Raising a lower bound with many small moment matrices: 8 electrons in 6 orbitals of formic anhydride with its C2–O3–C4–O5 dihedral at 180°

Formic anhydride (C₂H₂O₃, SMILES O=COC=O, with its heavy atoms numbered from the left), turned about its O3–C4 bond so that the dihedral C2–O3–C4–O5 is 180° (from 0°). Bond lengths in Å: O3–C4 1.36; C4–O5 1.18. We keep 8 electrons in 6 localized RHF/6-31G* orbitals, and freeze the other 30. Filled in the mean field: 1 = σ(O3–C4), 2 = sp(O3), 3 = p(O3), 4 = π(C4–O5). Empty: 5 = π*(C4–O5), 6 = σ*(O3–C4).

Let a_p and b_p remove an up and a down electron from orbital p, and E_pq = a_p†a_q + b_p†b_q. Then H = Σ h_pq E_pq + ½ Σ (pq|rs) (E_pq E_rs − δ_qr E_ps) is defined by these rounded integrals, with h_pq = h_qp and (pq|rs) = (qp|rs) = (rs|pq). Any others are set to zero. That can drop small repulsion integrals, apart from their mean field, which we add to h. With that and the rounding, this H is only a model of the active space. Energies are in millihartree.
h11 = −5038, h22 = −4615, h33 = −4318, h44 = −2851, h55 = −2826, h66 = −3491, h12 = −284, h16 = −548, h26 = −86, h34 = −75, h35 = 290, h45 = −256
(11|11) = 867, (11|22) = 608, (11|33) = 637, (11|44) = 336, (11|55) = 443, (11|66) = 704, (22|22) = 882, (22|33) = 668, (22|44) = 247, (22|55) = 317, (22|66) = 520, (33|33) = 695, (33|44) = 260, (33|55) = 341, (33|66) = 527, (44|44) = 608, (44|55) = 523, (44|66) = 402, (55|55) = 552, (55|66) = 494, (66|66) = 667
(12|12) = 38, (13|13) = 63, (14|14) = 5, (15|15) = 15, (16|16) = 169, (23|23) = 68, (25|25) = 7, (26|26) = 30, (34|34) = 5, (35|35) = 39, (36|36) = 23, (45|45) = 147, (46|46) = 11, (56|56) = 31
(11|12) = 20, (11|16) = 104, (11|26) = 39, (11|34) = 17, (11|35) = −42, (11|45) = 87, (22|12) = 40, (22|16) = 160, (22|26) = −4, (22|34) = −4, (22|35) = −101, (22|45) = 43, (33|12) = 19, (33|16) = 145, (33|26) = 4, (33|35) = −95, (33|45) = 53, (44|12) = 5, (44|16) = −62, (44|26) = 17, (44|34) = −8, (44|35) = 49, (44|45) = −98, (55|16) = −70, (55|26) = 25, (55|34) = 10, (55|35) = 43, (55|45) = 12, (66|12) = 11, (66|16) = 18, (66|26) = 35, (66|34) = 16, (66|35) = −12, (66|45) = 78
(12|16) = 17, (12|26) = 24, (12|35) = −6, (12|45) = −5, (13|14) = 8, (13|15) = 3, (13|23) = 33, (13|24) = −2, (13|25) = −11, (13|36) = 25, (13|46) = −9, (13|56) = −25, (14|15) = 7, (14|23) = 2, (14|25) = −2, (14|36) = −3, (14|46) = −6, (14|56) = −11, (15|23) = −4, (15|36) = −11, (15|46) = −9, (15|56) = −16, (16|26) = −7, (16|34) = −12, (16|35) = −61, (16|45) = −21, (23|24) = −3, (23|25) = −21, (23|36) = 13, (23|46) = −2, (23|56) = −8, (24|56) = 2, (25|36) = −3, (25|46) = 2, (25|56) = 5, (26|34) = 4, (26|35) = 7, (26|45) = 9, (34|35) = 6, (34|45) = 24, (36|46) = 3, (46|56) = 14

E₀ is the lowest energy of this finite-basis H for 8 electrons with total spin 0. ⟨H⟩ is linear in the moments γ_pq = ⟨E_pq⟩ and Γ(pq|rs) = ⟨E_pq E_rs⟩ − δ_qr γ_ps, the spin-free one- and two-electron reduced density matrices (RDMs). As H is real, we can take the state to be real, with γ_pq = γ_qp and Γ(pq|rs) = Γ(rs|pq) = Γ(qp|sr). Minimizing ⟨H⟩ over all values of the moments that meet a chosen set of necessary conditions is a semidefinite program, and gives a lower bound (the variational 2-RDM method, or bootstrap).

Our operators are the excitations E_pq, the triplet excitations M_pq = √6 b_p†a_q, the singlet pairs S_pq = b_q a_p + b_p a_q, the triplet pairs T_pq = √6 a_q a_p, the hole pairs S† and T†, and c_p = √2 a_p and c†. The square roots only clear fractions. Averaging a state over all directions of its spin leaves γ and Γ unchanged, so we always do so, for trial states too. Then γ and Γ determine the averages of our operators' products, through ⟨a_p†a_q⟩ = γ_pq/2, ⟨a_p†b_r†b_s a_q⟩ = [2Γ(pq|rs) + Γ(ps|rq)]/6 and ⟨a_p†a_r†a_s a_q⟩ = [Γ(pq|rs) − Γ(ps|rq)]/6, and the same with a and b exchanged.

The N-representability conditions that we impose are:
- Sum rules, two for the number of electrons and one for the total spin: Σ γ_pp = 8, Σ_r Γ(pq|rr) = 7γ_pq and Σ_r Γ(pr|rq) = −2γ_pq.
- The square O†O has ⟨O†O⟩ ≥ 0 for every real combination O of the operators in a chosen basis, so that their moment matrix ⟨A†B⟩ is positive semidefinite. It has a block for each type of operator, and the constant 1 counts as type E. Complete blocks give the P (S, T), Q (S†, T†) and G (E, M) conditions.

For a cubic operator O, the three-body terms cancel in the anticommutator {O†, O} = O†O + OO†, which we take as its square. So ⟨{O†, O}⟩ ≥ 0 is one more condition on the same moments (Erdahl). Cubic operators in the basis get blocks of their own, with entries ⟨{A†, B}⟩. The blocks Ec and Ma hold the products E_pq c_r (spin 1/2) and M_pq a_r (spin 3/2), and if complete they give the T2 condition. Sc and Ta hold S_pq c_r (spin 1/2) and T_pq a_r (spin 3/2), and give T1. Not all are independent, as S_pq c_r + S_qr c_p + S_rp c_q = 0.

This H is small enough to diagonalize, so we do that first. To make a trial state, we take the main kets of the exact lowest state, and optimize and round their amplitudes. This trial state, which we don't normalize, gives an upper bound. In its kets, pq creates the singlet pair a_p†b_q† + a_q†b_p†, and pp creates a_p†b_p†.
ψ = 1000|11 22 33 44⟩ − 161|11 22 33 55⟩ − 68|22 33 44 66⟩ + 31|11 22 33 45⟩ − 24|11 22 44 55⟩ + 24|16 22 35 44⟩ − 14|11 33 44 66⟩ − 12|11 22 34 55⟩ + 12|22 33 55 66⟩ + 11|11 22 35 44⟩ − 11|11 22 44 66⟩ − 11|12 33 44 66⟩ − 9|14 22 33 56⟩ − 8|11 26 35 44⟩ − 6|13 22 44 56⟩ − 6|22 33 44 55⟩ − 5|16 22 44 55⟩ + 5|22 35 44 66⟩ + 4|11 24 33 56⟩ − 3|11 22 33 66⟩ − 3|11 26 33 45⟩ − 3|11 33 44 55⟩ − 3|16 22 33 44⟩ − 3|16 22 34 55⟩ − 3|22 33 45 66⟩ + 2|11 22 34 66⟩ + 2|11 22 55 66⟩ + 2|11 26 33 44⟩ + 2|11 26 44 55⟩ + 2|11 33 55 66⟩ + 2|12 33 55 66⟩ + 2|12 35 44 66⟩ + 2|16 22 33 45⟩ − |11 23 44 56⟩ + |11 26 34 55⟩ + |11 35 44 66⟩ − |12 33 44 55⟩ + |13 22 46 55⟩ + |22 44 55 66⟩
Its energy is U ≈ −19970.465, and its correlation energy, counted from its first ket, is 44. The orbitals hold 1.99, 2.00, 1.99, 1.95, 0.06 and 0.01 electrons. By the gap we mean U minus the lower bound, and by a gain or loss a rise or fall of the lower bound. We also use E₀ to judge our progress and decide when to stop.

We start with every linear and quadratic operator in the basis. The bound is then −19971.341.

Small matrices are cheaper than large ones, so instead of enlarging that basis we now choose small sets of operators of one type, and require each set's own moment matrix to be positive semidefinite. Sets may overlap. A step can start a new set, extend one, or merge two, and its cost is the number of new entries below the diagonal. At each step we look for moves that would rule out the current minimizer, and shortlist them by cheap estimates that use ψ. We try each candidate by solving again, and keep the one that gains most for its cost. Those that we show or work through are picked afterwards: the best of each sort of move, and a random sample of the others. Choices are made before rounding, and ties or very near ties are broken arbitrarily. Gains, losses and computed bounds follow from the rounded gaps, so a very small gain or loss shows as zero. Moments, matrix entries, weights and other diagnostics are each rounded from unrounded values, so they can disagree in the last digits, or show as zero when small. Numbers are computed in floating point unless they are called proved. Proved bounds are rounded outwards, and the windows between them come from the printed numbers, as do percentages. By the minimizer we mean the optimal moments, taken near their analytic centre if they aren't unique.

Steps 1 to 11, showing only what we keep:
step | gap | choice | cost | gain
1 | 0.876 | start {M14a6, M41a6, M44a5} | 3 | 0.055
2 | 0.821 | start {M14a5, M63a4} | 1 | 0.021
3 | 0.800 | add M33a5 to {M14a6, M41a6, M44a5} | 3 | 0.056
4 | 0.744 | add M13a4 to {M14a5, M63a4} | 2 | 0.025
5 | 0.719 | add M41a5 to {M13a4, M14a5, M63a4} | 3 | 0.029
6 | 0.690 | start {M11a6, M12a6, M41a5, M55a6} | 6 | 0.064
7 | 0.626 | add M33a6 to {M11a6, M12a6, M41a5, M55a6} | 4 | 0.027
8 | 0.599 | add M63a5 to {M13a4, M14a5, M41a5, M63a4} | 4 | 0.021
9 | 0.578 | add M24a5 to {M13a4, M14a5, M41a5, M63a4, M63a5} | 5 | 0.019
10 | 0.559 | start {S11c6, S12c6, S33c6} | 3 | 0.009
11 | 0.550 | add M34a6 to {M11a6, M12a6, M33a6, M41a5, M55a6} | 5 | 0.010

The dual solution is a certificate: it writes ⟨H⟩ as the bound plus nonnegative terms, such as weighted squares. A term's slack is its value in ψ, so the slacks add up to the gap and show where the bound, or ψ, falls short. In a tight certificate, an operator's square can therefore have a large weight only if the operator nearly annihilates ψ. A certificate's split into squares isn't unique, so squares that we quote in different places can come from different splits.

Step 12. The gap is 0.540. We try 22 candidates, and show 6.
Terms with most slack, taking at most one from each block: the square of E16 − 0.33 E35 − 0.28 E55 + 0.73 + … with weight 487 has 0.09; the square of M11a6 + 0.19 M33a6 − 0.15 M12a6 + 0.08 M41a5 + … with weight 144 has 0.05; the square of T36† − 0.51 T15† + 0.19 T25† − 0.13 T13† + … with weight 80 has 0.036.
candidate | a violated O | ⟨{O†, O}⟩ | in ψ | cost | gain
add M61a4 to {M14a6, M33a5, M41a6, M44a5} | M44a5 + 0.6 M33a5 + 0.06 M14a6 − 0.007 M61a4 | −0.00019 | 0.00059 | 4 | 0.004
add M31a5 to {M13a4, M14a5, M24a5, M41a5, M63a4, M63a5} | M14a5 − 0.1 M13a4 + 0.05 M31a5 + 0.04 M41a5 − 0.03 M63a4 + 0.03 M63a5 | −0.000037 | 0.00021 | 6 | 0.006
add M42a4 to {M13a4, M14a5, M24a5, M41a5, M63a4, M63a5} | M14a5 − 0.1 M13a4 + 0.1 M42a4 + 0.04 M41a5 − 0.03 M63a4 + 0.03 M63a5 | −0.000036 | 0.00027 | 6 | 0.008
add M24a5 to {M11a6, M12a6, M33a6, M34a6, M41a5, M55a6} | M11a6 − 0.3 M24a5 + 0.2 M33a6 − 0.15 M12a6 + 0.08 M41a5 + 0.03 M34a6 | −0.00011 | 0.00038 | 6 | 0.009
add M51a4 to {M11a6, M12a6, M33a6, M34a6, M41a5, M55a6} | M11a6 + 0.2 M33a6 + 0.16 M41a5 − 0.15 M12a6 + 0.04 M34a6 − 0.015 M51a4 | −0.00019 | 0.00023 | 6 | 0.024
start {M11a3, M11a4, M51a6, M52a6} | M51a6 + 0.4 M11a3 + 0.2 M11a4 − 0.2 M52a6 | −0.00089 | 0.0014 | 6 | 0.004
We add M51a4 to {M11a6, M12a6, M33a6, M34a6, M41a5, M55a6}.

Step 13. The gap is 0.516. We try 21 candidates, and show 5.
The minimizer has Γ(11|55) = 0.1124 (0.1117 in ψ) and γ16 = −0.0032 (−0.0025 in ψ; coefficient −1096 in ⟨H⟩, counting every term with this moment). For A = M14a5, B = M64a5, C = M41a5 and D = M63a4,
⟨{A†, A}⟩ = 3γ11 − 2Γ(11|44) − 2Γ(11|55) − Γ(14|41) − Γ(15|51) + Γ(44|55) − Γ(45|54) = 0.006073
⟨{A†, B}⟩ = 3γ16 − Γ(14|46) − Γ(15|56) − 2Γ(16|44) − 2Γ(16|55) = −0.00436, ⟨{B†, B}⟩ = 3γ66 + Γ(44|55) − 2Γ(44|66) − Γ(45|54) − Γ(46|64) − 2Γ(55|66) − Γ(56|65) = 0.00933
⟨{A†, C}⟩ = −3Γ(14|14) = −0.0071, ⟨{B†, C}⟩ = −3Γ(14|64) = −0.0007, ⟨{C†, C}⟩ = 3γ44 − 2Γ(11|44) + Γ(11|55) − Γ(14|41) − Γ(15|51) − 2Γ(44|55) − Γ(45|54) = 0.184
⟨{A†, D}⟩ = Γ(15|36) + 2Γ(16|35) = 0.1763, ⟨{B†, D}⟩ = Γ(34|45) − Γ(35|44) + 2Γ(35|66) + Γ(36|65) = −0.0728, ⟨{C†, D}⟩ = 0, ⟨{D†, D}⟩ = 3γ66 + Γ(33|44) − 2Γ(33|66) − Γ(34|43) − Γ(36|63) − 2Γ(44|66) − Γ(46|64) = 5.79
So O = A + 0.3B + 0.04C − 0.027D has ⟨{O†, O}⟩ = −0.00011, against 0.00024 in ψ.
candidate | a violated O | ⟨{O†, O}⟩ | in ψ | cost | gain
add M13a6 to {M14a6, M33a5, M41a6, M44a5} | M44a5 + 0.8 M33a5 + 0.1 M13a6 + 0.08 M14a6 | −0.00023 | 0.00052 | 4 | 0.004
add M65a6 to {M14a6, M33a5, M41a6, M44a5} | M44a5 + 0.9 M33a5 + 0.3 M65a6 + 0.07 M14a6 | −0.00069 | 0.00049 | 4 | 0.008
add M64a5 to {M13a4, M14a5, M24a5, M41a5, M63a4, M63a5} | M14a5 + 0.3 M64a5 + 0.04 M41a5 − 0.027 M63a4 | −0.00011 | 0.00024 | 6 | 0.005
add S34c6 to {S11c6, S12c6, S33c6} | S11c6 − 0.7 S12c6 − 0.2 S33c6 − 0.1 S34c6 | −0.00022 | 0.0012 | 3 | 0.003
start {M51a6, M52a6, M63a6} | M51a6 + 0.3 M63a6 − 0.2 M52a6 | −0.00058 | 0.0012 | 3 | 0.003
We add M65a6 to {M14a6, M33a5, M41a6, M44a5}.

Step 14. The gap is 0.508. We try 21 candidates, and show 8.
Slack in each block or other part of the certificate, leaving out any that rounds to zero: E 0.22, M 0.05, S 0.02, S† 0.07, T† 0.08, Ma 0.05, Sc 0.02.
The minimizer has Γ(55|66) = 0.0061 (0.0047 in ψ) and Γ(11|55) = 0.1123 (0.1117 in ψ). For A = M51a6, B = M63a6 and C = M52a6,
⟨{A†, A}⟩ = 3γ55 − 2Γ(11|55) + Γ(11|66) − Γ(15|51) − Γ(16|61) − 2Γ(55|66) − Γ(56|65) = 0.00210
⟨{A†, B}⟩ = −2Γ(13|65) − Γ(15|63) = −0.00347, ⟨{B†, B}⟩ = 3γ66 − Γ(33|66) − 2Γ(36|63) − 3Γ(66|66) = 0.0130
⟨{A†, C}⟩ = −2Γ(12|55) + Γ(12|66) − Γ(15|52) − Γ(16|62) = 0.0065, ⟨{B†, C}⟩ = −2Γ(23|65) − Γ(25|63) = 0.0017, ⟨{C†, C}⟩ = 3γ55 − 2Γ(22|55) + Γ(22|66) − Γ(25|52) − Γ(26|62) − 2Γ(55|66) − Γ(56|65) = 0.031
So O = A + 0.3B − 0.2C has ⟨{O†, O}⟩ = −0.00038, against 0.0012 in ψ.
candidate | a violated O | ⟨{O†, O}⟩ | in ψ | cost | gain
add M31a5 to {M13a4, M14a5, M24a5, M41a5, M63a4, M63a5} | M14a5 − 0.1 M13a4 + 0.04 M31a5 + 0.04 M41a5 − 0.03 M63a4 + 0.025 M63a5 | −0.000036 | 0.00018 | 6 | 0.006
add M42a4 to {M13a4, M14a5, M24a5, M41a5, M63a4, M63a5} | M14a5 − 0.1 M13a4 + 0.1 M42a4 + 0.04 M41a5 − 0.03 M63a4 + 0.03 M63a5 | −0.000051 | 0.00027 | 6 | 0.009
add M42a5 to {M13a4, M14a5, M24a5, M41a5, M63a4, M63a5} | M14a5 − 0.1 M13a4 + 0.04 M41a5 − 0.03 M42a5 − 0.03 M63a4 + 0.03 M63a5 | −0.000071 | 0.00031 | 6 | 0.011
add M52a4 to {M13a4, M14a5, M24a5, M41a5, M63a4, M63a5} | M14a5 − 0.1 M13a4 + 0.04 M41a5 − 0.03 M63a4 + 0.03 M63a5 − 0.004 M52a4 | −0.000075 | 0.00027 | 6 | 0.010
add M64a5 to {M13a4, M14a5, M24a5, M41a5, M63a4, M63a5} | M14a5 + 0.3 M64a5 + 0.04 M41a5 − 0.027 M63a4 | −0.00011 | 0.00024 | 6 | 0.006
add M31a3 to {M11a6, M12a6, M33a6, M34a6, M41a5, M51a4, M55a6} | (no short one found with round coefficients and a sizeable violation) | – | – | 7 | 0.006
add M31a6 to {M14a6, M33a5, M41a6, M44a5, M65a6} | M31a6 + 0.8 M33a5 + 0.7 M44a5 + 0.6 M41a6 + 0.6 M65a6 + 0.1 M14a6 | −0.00071 | 0.0020 | 5 | 0.007
start {M51a6, M52a6, M63a6} | M51a6 + 0.3 M63a6 − 0.2 M52a6 | −0.00038 | 0.0012 | 3 | 0.001
We add M42a5 to {M13a4, M14a5, M24a5, M41a5, M63a4, M63a5}.

Step 15. The gap is 0.497. We try 19 candidates, and show 5.
The minimizer has γ66 = 0.0148 (0.0143 in ψ). For A = S11c6, B = S12c6, C = S33c6 and D = S14c5,
⟨{A†, A}⟩ = 8 − 8γ11 − 4γ66 + 4Γ(11|11) + 4Γ(11|66) = 0.00398
⟨{A†, B}⟩ = −4γ12 + 4Γ(11|12) + 2Γ(12|66) = 0.003368, ⟨{B†, B}⟩ = 4 − 2γ11 − 2γ22 − 2γ66 + 2Γ(11|22) + Γ(11|66) + 2Γ(12|21) + Γ(22|66) = 0.00537
⟨{A†, C}⟩ = 4Γ(13|13) = 0.00854, ⟨{B†, C}⟩ = 4Γ(13|23) = −0.00168, ⟨{C†, C}⟩ = 8 − 8γ33 − 4γ66 + 4Γ(33|33) + 4Γ(33|66) = 0.0500
⟨{A†, D}⟩ = 2Γ(14|65) = 0.00122, ⟨{B†, D}⟩ = Γ(24|65) = −0.00027, ⟨{C†, D}⟩ = 0, ⟨{D†, D}⟩ = 4 − 2γ11 − 2γ44 − 2γ55 + 2Γ(11|44) + Γ(11|55) + 2Γ(14|41) + Γ(44|55) = 0.011
So O = A − 0.7B − 0.2C − 0.1D has ⟨{O†, O}⟩ = −0.00016, against 0.0011 in ψ.
candidate | a violated O | ⟨{O†, O}⟩ | in ψ | cost | gain
add M23a5 to {M11a6, M12a6, M33a6, M34a6, M41a5, M51a4, M55a6} | (no short one found with round coefficients and a sizeable violation) | – | – | 7 | 0.007
add M31a6 to {M14a6, M33a5, M41a6, M44a5, M65a6} | M31a6 + 0.7 M33a5 + 0.6 M41a6 + 0.6 M44a5 + 0.6 M65a6 + 0.07 M14a6 | −0.0010 | 0.0017 | 5 | 0.008
add M61a4 to {M14a6, M33a5, M41a6, M44a5, M65a6} | M44a5 + 0.9 M33a5 + 0.4 M41a6 + 0.3 M65a6 + 0.07 M14a6 − 0.007 M61a4 | −0.00022 | 0.00049 | 5 | 0.003
add S14c5 to {S11c6, S12c6, S33c6} | S11c6 − 0.7 S12c6 − 0.2 S33c6 − 0.1 S14c5 | −0.00016 | 0.0011 | 3 | 0.002
start {M13a6, M31a6, M43a5, M53a4} | M43a5 + 0.9 M31a6 + 0.3 M13a6 − 0.16 M53a4 | −0.00079 | 0.0011 | 6 | 0.005
We add M31a6 to {M14a6, M33a5, M41a6, M44a5, M65a6}.

Step 16. The gap is 0.489. We try 20 candidates, and show 6.
candidate | a violated O | ⟨{O†, O}⟩ | in ψ | cost | gain
add M13a5 to {M11a6, M12a6, M33a6, M34a6, M41a5, M51a4, M55a6} | (no short one found with round coefficients and a sizeable violation) | – | – | 7 | 0.007
add M23a5 to {M11a6, M12a6, M33a6, M34a6, M41a5, M51a4, M55a6} | (no short one found with round coefficients and a sizeable violation) | – | – | 7 | 0.008
add M24a5 to {M11a6, M12a6, M33a6, M34a6, M41a5, M51a4, M55a6} | (no short one found with round coefficients and a sizeable violation) | – | – | 7 | 0.003
add M35a6 to {M11a6, M12a6, M33a6, M34a6, M41a5, M51a4, M55a6} | (no short one found with round coefficients and a sizeable violation) | – | – | 7 | 0.011
start {M13a4, M13a5, M14a5, M31a5} | M13a5 + 0.4 M14a5 + 0.2 M31a5 − 0.1 M13a4 | −0.00031 | 0.0012 | 6 | 0.001
start {M51a6, M52a6, M63a6, M65a6} | M51a6 + 0.3 M63a6 − 0.2 M52a6 + 0.2 M65a6 | −0.00047 | 0.0016 | 6 | 0.001
We add M35a6 to {M11a6, M12a6, M33a6, M34a6, M41a5, M51a4, M55a6}.

Step 17. The gap is 0.478. We try 20 candidates, and show 8.
The minimizer has Γ(55|66) = 0.0058 (0.0047 in ψ) and Γ(11|55) = 0.1124 (0.1117 in ψ). For A = M51a6, B = M63a6, C = M52a6 and D = M65a6,
⟨{A†, A}⟩ = 3γ55 − 2Γ(11|55) + Γ(11|66) − Γ(15|51) − Γ(16|61) − 2Γ(55|66) − Γ(56|65) = 0.00238
⟨{A†, B}⟩ = −2Γ(13|65) − Γ(15|63) = −0.00336, ⟨{B†, B}⟩ = 3γ66 − Γ(33|66) − 2Γ(36|63) − 3Γ(66|66) = 0.0129
⟨{A†, C}⟩ = −2Γ(12|55) + Γ(12|66) − Γ(15|52) − Γ(16|62) = 0.0068, ⟨{B†, C}⟩ = −2Γ(23|65) − Γ(25|63) = 0.0014, ⟨{C†, C}⟩ = 3γ55 − 2Γ(22|55) + Γ(22|66) − Γ(25|52) − Γ(26|62) − 2Γ(55|66) − Γ(56|65) = 0.032
⟨{A†, D}⟩ = −3Γ(15|65) = −0.0018, ⟨{B†, D}⟩ = −Γ(35|66) − 2Γ(36|65) = −0.0001, ⟨{C†, D}⟩ = −3Γ(25|65) = 0.0008, ⟨{D†, D}⟩ = 3γ66 − Γ(55|66) − 2Γ(56|65) − 3Γ(66|66) = 0.008
So O = A + 0.3B − 0.2C + 0.2D has ⟨{O†, O}⟩ = −0.00056, against 0.0016 in ψ.
candidate | a violated O | ⟨{O†, O}⟩ | in ψ | cost | gain
add M12a5 to {M14a6, M31a6, M33a5, M41a6, M44a5, M65a6} | (no short one found with round coefficients and a sizeable violation) | – | – | 6 | 0.006
add M32a6 to {M14a6, M31a6, M33a5, M41a6, M44a5, M65a6} | M31a6 + 0.8 M41a6 + 0.5 M65a6 − 0.4 M32a6 + 0.03 M14a6 | −0.00033 | 0.00060 | 6 | 0.010
add M51a2 to {M14a6, M31a6, M33a5, M41a6, M44a5, M65a6} | M31a6 + 0.9 M41a6 + 0.4 M65a6 + 0.03 M14a6 − 0.014 M51a2 | −0.00034 | 0.00052 | 6 | 0.009
add M61a3 to {M14a6, M31a6, M33a5, M41a6, M44a5, M65a6} | M33a5 + 0.9 M31a6 + 0.8 M44a5 + 0.4 M65a6 + 0.06 M14a6 − 0.01 M61a3 | −0.00012 | 0.0013 | 6 | 0.007
add M62a3 to {M14a6, M31a6, M33a5, M41a6, M44a5, M65a6} | (no short one found with round coefficients and a sizeable violation) | – | – | 6 | 0.004
add M13a5 to {M11a6, M12a6, M33a6, M34a6, M35a6, M41a5, M51a4, M55a6} | (no short one found with round coefficients and a sizeable violation) | – | – | 8 | 0.013
add M23a5 to {M11a6, M12a6, M33a6, M34a6, M35a6, M41a5, M51a4, M55a6} | (no short one found with round coefficients and a sizeable violation) | – | – | 8 | 0.010
start {M51a6, M52a6, M63a6, M65a6} | M51a6 + 0.3 M63a6 − 0.2 M52a6 + 0.2 M65a6 | −0.00056 | 0.0016 | 6 | 0.002
We add M32a6 to {M14a6, M31a6, M33a5, M41a6, M44a5, M65a6}.

Step 18. The gap is 0.468. We try 19 candidates, and show 6.
candidate | a violated O | ⟨{O†, O}⟩ | in ψ | cost | gain
add M64a5 to {M13a4, M14a5, M24a5, M41a5, M42a5, M63a4, M63a5} | M14a5 − 0.3 M24a5 + 0.27 M64a5 + 0.04 M41a5 − 0.03 M63a4 | −0.000082 | 0.00012 | 7 | 0.004
add M24a5 to {M11a6, M12a6, M33a6, M34a6, M35a6, M41a5, M51a4, M55a6} | (no short one found with round coefficients and a sizeable violation) | – | – | 8 | 0.003
add M15a6 to {M14a6, M31a6, M32a6, M33a5, M41a6, M44a5, M65a6} | (no short one found with round coefficients and a sizeable violation) | – | – | 7 | 0.002
add M61a4 to {M14a6, M31a6, M32a6, M33a5, M41a6, M44a5, M65a6} | M33a5 + M44a5 + 0.5 M31a6 + 0.4 M65a6 + 0.05 M14a6 − 0.008 M61a4 | −0.000065 | 0.00064 | 7 | 0.010
start {M13a4, M13a5, M14a5, M31a5} | M13a5 + 0.4 M14a5 + 0.2 M31a5 − 0.1 M13a4 | −0.00050 | 0.0012 | 6 | 0.002
start {M51a6, M52a6, M63a6, M65a6} | M51a6 + 0.3 M63a6 − 0.2 M52a6 + 0.2 M65a6 | −0.00056 | 0.0016 | 6 | 0.001
We add M61a4 to {M14a6, M31a6, M32a6, M33a5, M41a6, M44a5, M65a6}.

Step 19. The gap is 0.458. We try 20 candidates, and show 6.
The minimizer has Γ(11|55) = 0.1126 (0.1117 in ψ). For A = M13a5, B = M14a5, C = M31a5 and D = M13a4,
⟨{A†, A}⟩ = 3γ11 − 2Γ(11|33) − 2Γ(11|55) − Γ(13|31) − Γ(15|51) + Γ(33|55) − Γ(35|53) = 0.00180
⟨{A†, B}⟩ = −2Γ(11|34) − Γ(13|41) + Γ(34|55) − Γ(35|54) = −0.00195, ⟨{B†, B}⟩ = 3γ11 − 2Γ(11|44) − 2Γ(11|55) − Γ(14|41) − Γ(15|51) + Γ(44|55) − Γ(45|54) = 0.0060
⟨{A†, C}⟩ = −3Γ(13|13) = −0.00647, ⟨{B†, C}⟩ = −3Γ(13|14) = −0.0009, ⟨{C†, C}⟩ = 3γ33 − 2Γ(11|33) + Γ(11|55) − Γ(13|31) − Γ(15|51) − 2Γ(33|55) − Γ(35|53) = 0.0351
⟨{A†, D}⟩ = −2Γ(11|45) − Γ(14|51) + Γ(33|45) − Γ(34|53) = 0.0019, ⟨{B†, D}⟩ = 2Γ(11|35) + Γ(13|51) + Γ(34|45) − Γ(35|44) = 0.0038, ⟨{C†, D}⟩ = 0, ⟨{D†, D}⟩ = 3γ11 − 2Γ(11|33) − 2Γ(11|44) − Γ(13|31) − Γ(14|41) + Γ(33|44) − Γ(34|43) = 0.032
So O = A + 0.4B + 0.2C − 0.1D has ⟨{O†, O}⟩ = −0.00049, against 0.0012 in ψ.
candidate | a violated O | ⟨{O†, O}⟩ | in ψ | cost | gain
add M31a4 to {M13a4, M14a5, M24a5, M41a5, M42a5, M63a4, M63a5} | (no short one found with round coefficients and a sizeable violation) | – | – | 7 | 0.005
add M32a5 to {M11a6, M12a6, M33a6, M34a6, M35a6, M41a5, M51a4, M55a6} | (no short one found with round coefficients and a sizeable violation) | – | – | 8 | 0.004
add M61a6 to {M11a6, M12a6, M33a6, M34a6, M35a6, M41a5, M51a4, M55a6} | (no short one found with round coefficients and a sizeable violation) | – | – | 8 | 0.002
add M61a3 to {M14a6, M31a6, M32a6, M33a5, M41a6, M44a5, M61a4, M65a6} | (no short one found with round coefficients and a sizeable violation) | – | – | 8 | 0.009
start {M13a4, M13a5, M14a5, M31a5} | M13a5 + 0.4 M14a5 + 0.2 M31a5 − 0.1 M13a4 | −0.00049 | 0.0012 | 6 | 0.002
start {S16c5, S44c3, S55c3, S55c4} | S55c3 + 0.3 S16c5 − 0.3 S55c4 + 0.16 S44c3 | −0.00031 | 0.0010 | 6 | 0.000
We add M61a3 to {M14a6, M31a6, M32a6, M33a5, M41a6, M44a5, M61a4, M65a6}.

Step 20. The gap is 0.449. We try 20 candidates, and show 6.
The minimizer has Γ(33|34) = 0.0017 (0.0021 in ψ; coefficient 0 in ⟨H⟩). For A = M33a5, B = M34a5 and C = M61a3,
⟨{A†, A}⟩ = 3γ33 − 3Γ(33|33) − Γ(33|55) − 2Γ(35|53) = 0.00102
⟨{A†, B}⟩ = −3Γ(33|34) + Γ(34|55) − Γ(35|54) = 0.00238, ⟨{B†, B}⟩ = 3γ33 − 2Γ(33|44) − 2Γ(33|55) − Γ(34|43) − Γ(35|53) + Γ(44|55) − Γ(45|54) = 0.0059
⟨{A†, C}⟩ = 2Γ(15|36) + Γ(16|35) = 0.037, ⟨{B†, C}⟩ = 0, ⟨{C†, C}⟩ = 3γ66 + Γ(11|33) − 2Γ(11|66) − Γ(13|31) − Γ(16|61) − 2Γ(33|66) − Γ(36|63) = 5.94
So O = A − 0.4B − 0.006C has ⟨{O†, O}⟩ = −0.00017, against 0.00019 in ψ.
candidate | a violated O | ⟨{O†, O}⟩ | in ψ | cost | gain
add M23a5 to {M11a6, M12a6, M33a6, M34a6, M35a6, M41a5, M51a4, M55a6} | (no short one found with round coefficients and a sizeable violation) | – | – | 8 | 0.009
add M24a5 to {M11a6, M12a6, M33a6, M34a6, M35a6, M41a5, M51a4, M55a6} | (no short one found with round coefficients and a sizeable violation) | – | – | 8 | 0.003
add M34a5 to {M14a6, M31a6, M32a6, M33a5, M41a6, M44a5, M61a3, M61a4, M65a6} | M33a5 − 0.4 M34a5 − 0.006 M61a3 | −0.00017 | 0.00019 | 9 | 0.003
add M51a2 to {M14a6, M31a6, M32a6, M33a5, M41a6, M44a5, M61a3, M61a4, M65a6} | (no short one found with round coefficients and a sizeable violation) | – | – | 9 | 0.005
start {M13a4, M13a5, M14a5, M31a5} | M13a5 + 0.4 M14a5 + 0.2 M31a5 − 0.1 M13a4 | −0.00029 | 0.0012 | 6 | 0.001
start {M51a6, M52a6, M63a6, M65a6} | M51a6 + 0.3 M63a6 − 0.2 M52a6 + 0.2 M65a6 | −0.00048 | 0.0016 | 6 | 0.002
We add M23a5 to {M11a6, M12a6, M33a6, M34a6, M35a6, M41a5, M51a4, M55a6}.

Steps 21 to 26, showing only what we keep:
step | gap | choice | cost | gain
21 | 0.440 | add M31a5 to {M11a6, M12a6, M23a5, M33a6, M34a6, M35a6, M41a5, M51a4, M55a6} | 9 | 0.010
22 | 0.430 | add M31a4 to {M13a4, M14a5, M24a5, M41a5, M42a5, M63a4, M63a5} | 7 | 0.005
23 | 0.425 | add M43a6 to {M11a6, M12a6, M23a5, M31a5, M33a6, M34a6, M35a6, M41a5, M51a4, M55a6} | 10 | 0.007
24 | 0.418 | add M51a2 to {M14a6, M31a6, M32a6, M33a5, M41a6, M44a5, M61a3, M61a4, M65a6} | 9 | 0.006
25 | 0.412 | add M31a5 to {M13a4, M14a5, M24a5, M31a4, M41a5, M42a5, M63a4, M63a5} | 8 | 0.004
26 | 0.408 | add M31a3 to {M11a6, M12a6, M23a5, M31a5, M33a6, M34a6, M35a6, M41a5, M43a6, M51a4, M55a6} | 11 | 0.007

We stop here to keep the program small. We end with 4 sets and 150 entries, for which the bound is −19970.866 and the gap is 0.401:
set | loss if removed
M14a6, M31a6, M32a6, M33a5, M41a6, M44a5, M51a2, M61a3, M61a4, M65a6 | 0.068
M13a4, M14a5, M24a5, M31a4, M31a5, M41a5, M42a5, M63a4, M63a5 | 0.167
M11a6, M12a6, M23a5, M31a3, M31a5, M33a6, M34a6, M35a6, M41a5, M43a6, M51a4, M55a6 | 0.175
S11c6, S12c6, S33c6 | 0.000
Merging all the sets of each type would take 409 entries and leave a gap of 0.389.

Completing every cubic block would leave a gap of 0.032.

The sum-of-squares certificate for the conditions that we chose, rounded to rational numbers and verified in exact arithmetic, proves E₀ ≥ −19970.867. These are some of its main squares:
weight | operator | slack
595 | E16 − 0.27 E55 − 0.27 E44 + 0.74 + … | 0.080
171 | E45 + 0.19 E11 + 0.18 E66 − 0.42 + … | 0.036
94 | S44† − 0.81 S45† − 0.28 S34† + 0.18 S35† + … | 0.007
150 | M11a6 + 0.34 M33a6 − 0.2 M23a5 − 0.15 M12a6 + … | 0.013
129 | M14a5 − 0.3 M24a5 − 0.12 M13a4 − 0.05 M31a4 + … | 0.014
14 | M33a6 − 0.91 M43a6 − 0.56 M31a5 + 0.41 M41a5 + … | 0.015
The sum E11 + E66 counts the electrons in σ(O3–C4) and σ*(O3–C4) together, and that number fluctuates much less than its parts: its variance is 0.0021 in ψ, against 0.022 for E11 alone.
Since M14a5 puts an electron into the nearly full σ(O3–C4), and its adjoint puts an electron into the nearly full π(C4–O5), both nearly annihilate ψ, and its square averages to only 0.0060 there.
Since M43a6 takes an electron from the nearly empty σ*(O3–C4), and its adjoint puts an electron into the nearly full p(O3), both nearly annihilate ψ, and its square averages to only 0.012 there.

With the trial state, we have proved −19970.867 ≤ E₀ ≤ −19970.464, a window of 0.403, or 0.92% of ψ's correlation energy. Our earlier diagonalization gave E₀ ≈ −19970.490, so the lower bound is off by 0.377 and the upper by 0.026.